Twelve spin-½ bosons on Haldane's sphere at 2l = 7 with Coulomb repulsion, total spin 0

N = 12 spin-½ bosons share the 8 orbitals of one Landau level on a sphere, a finite shell with l = 7/2. That is the value 2l = (3/4) N − 2 of the non-Abelian singlet ν = 4/3 state. With n_m the number of pairs of angular momentum 2l − m (spin triplets for even m, singlets otherwise), and Haldane's pseudopotentials V_m as coefficients,
H = 1.0012 n₀ + 0.5178 n₁ + 0.4028 n₂ + 0.3491 n₃ + 0.3187 n₄ + 0.3005 n₅ + 0.29 n₆ + 0.2851 n₇.
These are the rounded values for 1/r (in units of e²/εℓ) in the n = 0 Landau level, with r the chord in magnetic lengths ℓ and radius √(7/2). There is no neutralizing background. Bound the lowest energy E with total spin S = 0.

Bounds are rounded outwards (lower ones down, upper ones up), and the certificate's constant down. Gaps come from the printed numbers.

The 8 numbers n_m ≥ 0 sum to 66, of which S(S + 1)/2 + 3N(N − 2)/8 = 45 are triplets. Spread evenly over the pair states they give 36.93, the mean energy of all 226,512 states with S = S_z = 0. The best S = 0 vector in 116,546 occupation states (11 s) gives E ≤ 31.29. Gaps to the upper bound are given as shares of the 5.64 gained below that mean.

Minimizing ⟨H⟩ over mean n_m, under conditions that every state obeys, bounds E from below. The rank-k density multipole has the square G_k = 12 + 2 Σ R_k(m) n_m ≥ 0, where the 6j symbol in R_k(m) = 8(−1)^m{7/2 7/2 7−m; 7/2 7/2 k} makes it a polynomial in x = (7 − m)(8 − m)/31.5 − 1: R₁ = x, R₂ = (63 x² + 2 x − 21)/40. The spin density gives G′_k = 36 + 2 (Σ_triplet − 3 Σ_singlet) R_k n_m ≥ 0.
With G₁ alone, the minimum 26.37 has n₁ = 60/11, n₂ = 45 and n₃ = 171/11, where R₁ ≈ 0.333, −0.048, −0.365 and G₁ = 0.
With G₁ and G₂ alone, the minimum 29.45 has n₀ = 145/39, n₁ = 21, n₂ = 333/13 and n₆ = 47/3, where R₂ ≈ 0.467, −0.333, −0.524, 0.810 and G₁ = G₂ = 0.
With G₁, …, G₃ alone, the minimum 30.41 has n₀ ≈ 6.08, n₁ = 21, n₂ = 188/13, n₄ = 203/11 and n₆ = 6, where R₃ ≈ 0.212, −0.515, −0.013, 0.403, −0.619 and G₁ = G₂ = G₃ = 0.
Each row gives the bound, and the multipole that its minimum violates most (relative to its constant term), both from unrounded n_m.
conditions | E ≥ | gap | worst multipole | time
G_k, k ≤ 1 | 26.37 | 87% | G₂ = −49 | <1 ms
G_k, k ≤ 2 | 29.45 | 33% | G₃ = −28 | <1 ms
G_k, k ≤ 3 | 30.41 | 16% | G′₁ = −32 | <1 ms
all G_k, G′_k | 30.59 | 12% | all ≥ 0 | 2 ms
Onsager's choice, subtracting the potential's own multipole expansion, gives 30.31 (gap 17%).

A rounded certificate for the full linear program subtracts
0.2083 G₁ + 0.1159 G₂ + 0.0339 G₃ + 0.0058 G′₁ + 0.0427 (triplets − 45)
from H, leaving the constant −2.5845 and pair energies ≥ 0.5026. So E ≥ 66·0.5026 − 2.5845 ≥ 30.58. The best trial state's excess of 0.71 over that sits, by unrounded values, in G₂ (39%), G₃ (31%), G′₁ (16%) and n₃ (12%), with the other 2% in smaller terms. The unrounded certificate, which isn't printed, proves the stronger 30.59.

In all, 30.59 ≤ E ≤ 31.29, with the lower bound from the unrounded certificate.

The mean n_m at each optimum, and the structure factor from all the unrounded n_m (uncertified):
m | x | spread evenly | linear program | best trial
0 | 0.78 | 18.75 | 6.82 | 8.70
1 | 0.33 | 9.75 | 18.00 | 14.63
2 | −0.05 | 13.75 | 18.00 | 18.09
3 | −0.37 | 6.75 | 0 | 2.54
4 | −0.62 | 8.75 | 17.18 | 14.28
5 | −0.81 | 3.75 | 0 | 2.62
6 | −0.94 | 3.75 | 3.00 | 3.93
7 | −1.00 | 0.75 | 3.00 | 1.21
G_k/12 for k = 1, …, 7, linear program: 0, 0, 0, 0.85, 1.17, 3.10, 1.54.
Best trial: 0.00, 0.19, 0.53, 0.94, 1.59, 2.24, 1.62.

The same conditions, spin by spin:
S | E ≥ | E ≤
0 | 30.59 | 31.29
1 | 30.64 | 31.51
2 | 30.72 | 31.63
3 | 30.85 | 31.76
4 | 31.02 | 32.02
5 | 31.28 | 32.30
6 | 31.63 | 32.52
The ground state must have S ≤ 5. A Zeeman term −B S_z forces S = 6 when B > 1.24, and can't when 0 ≤ B < 0.05.